Rabi model with a Stark term and a Kerr term: lowest level of a sector

A doublet (σz = ±1, σ₊ = σ₋† = |↑⟩⟨↓|) couples to an untruncated oscillator a. In units of a's quantum,
H = a†a + 0.1σz + 0.1σz a†a + 0.1a†²a² + 0.6(a + a†)(σ₊ + σ₋).
Enclose the lowest energy E among the states that H connects to |0,↑⟩ (no quanta).

Bounds are rounded outwards (lower ones down, upper ones up). Gaps, misses and percentage errors come from the printed numbers.

aσ₋ annihilates |0,↑⟩, and a†σ₋ and a†σ₊ alternately generate |0,↑⟩, |1,↓⟩, |2,↑⟩, |3,↓⟩, |4,↑⟩, …. In this chain d(n) = ⟨n|H|n⟩ and β(n) = ⟨n−1|H|n⟩², counting sites from 0.
|2j,↑⟩: d(2j) = 2j + 0.1 + 0.1(2j) + 0.1(2j)(2j−1) = 0.4j² + 2j + 0.1, β(2j) = 0.36(2j).
|2j+1,↓⟩: d(2j+1) = (2j+1) − 0.1 − 0.1(2j+1) + 0.1(2j+1)(2j) = 0.4j² + 2j + 0.8, β(2j+1) = 0.36(2j+1).
Thus d = 0.1, 0.8, 2.5, 3.2, 5.7, 6.4, 9.7, 10.4, … and β = 0, 0.36, 0.72, 1.08, 1.44, 1.8, 2.16, 2.52, ….

For any weight q > 0, a link can lower the energy by at most qψ(n)² + (β/q)ψ(n−1)², by a completed square. So H ≥ diag R, with R(n) = d(n) − q(n) − β(n+1)/q(n+1) and q(0) = 0. The weights q(2j) = 1.2(2j) and q(2j+1) = 0.8(2j+1) give
R(2j) = 0.4j² + 2j + 0.1 − 1.2(2j) − 0.45 = 0.4j² − 0.4j − 0.35,
R(2j+1) = 0.4j² + 2j + 0.8 − 0.8(2j+1) − 0.3 = 0.4j² + 0.4j − 0.3.
So R = −0.35, −0.3, −0.35, 0.5, 0.45, … and E ≥ R(0) = −0.35.

Now keep sites 0 to 4 exact. For the tail, q(2j) = 2j and q(2j+1) = 2j+1 give
R(2j) = 0.4j² + 2j + 0.1 − 2j − 0.36 = 0.4j² − 0.26,
R(2j+1) = 0.4j² + 2j + 0.8 − (2j+1) − 0.36 = 0.4j² − 0.56.
Beyond site 4, R(n) ≥ R(5) = 1.04 ≥ x = −0.33, so there the pivots of H − x, eliminated inwards by p(n) = d(n) − x − β(n+1)/p(n+1), are at least q(n). From q(5) = 5, rounding down:
p(4): 6.03 − 1.8/5 → 5.67
p(3): 3.53 − 1.44/5.67 → 3.276
p(2): 2.83 − 1.08/3.276 → 2.5
p(1): 1.13 − 0.72/2.5 → 0.842
p(0): 0.43 − 0.36/0.842 → 0.002
All are positive, so E ≥ −0.33. The state ψ = (50, −36, 12, −4, 1) has Σψ² = 3957 and Σdψ² = 250 + 1036.8 + 360 + 51.2 + 5.7 = 1703.7, and the links subtract 2(1800√0.36 + 432√0.72 + 48√1.08 + 4√1.44) ≥ 3002.4, so ⟨H⟩ ≤ (1703.7 − 3002.4)/3957 ≤ −0.328.

The coupling lowers the level by S = d(0) − E ≈ 0.428. Each row is a separate certificate, whose pivots keep more digits than the worked ones.
last site kept | lower (pivots) | upper (chain cut there) | gap/S | time
1 | −0.36 | −0.24 | 0.28 | 3 ms
2 | −0.330 | −0.317 | 0.030 | 2 ms
3 | −0.3289 | −0.3275 | 0.0033 | 3 ms
4 | −0.328433 | −0.328376 | 1.3e-4 | 2 ms
5 | −0.3284201 | −0.3284175 | 6.1e-6 | 3 ms
6 | −0.328419072 | −0.328419015 | 1.3e-7 | 2 ms

The bound −0.35 misses by 5.0% of S, of which 90.5% is ⟨R⟩ − R(0) and 9.5% the dropped squares. Uncertified, ⟨a†a⟩ ≈ 0.410 and ⟨σz⟩ ≈ 0.345.

Second-order perturbation theory about site 0 gives 0.1 − 0.36/0.7 ≈ −0.414, which is too low by 20% of S. Fourth order adds (0.36/0.7²)(0.36/0.7 − 0.72/2.4) ≈ 0.157, and the sum, −0.257, is too high by 17% of S. Without the even links (rotating-wave approximation) the lowest level is in the pair |0,↑⟩, |1,↓⟩, at 0.45 − √(0.35² + 0.36) ≈ −0.2446, which is too high by 20% of S.

With the couplings scaled by λ, new round weights, and the miss and S taken from each row's upper bound:
λ | bound from the least R | E | its miss/S
0.25 | 0.06400 | [0.06843, 0.06844] | 14%
0.5 | −0.02500 | [−0.02055, −0.02054] | 3.7%
1.5 | −0.8000 | [−0.7676, −0.7675] | 3.7%
2 | −1.4000 | [−1.3199, −1.3198] | 5.6%
3 | −2.992 | [−2.736, −2.735] | 9.1%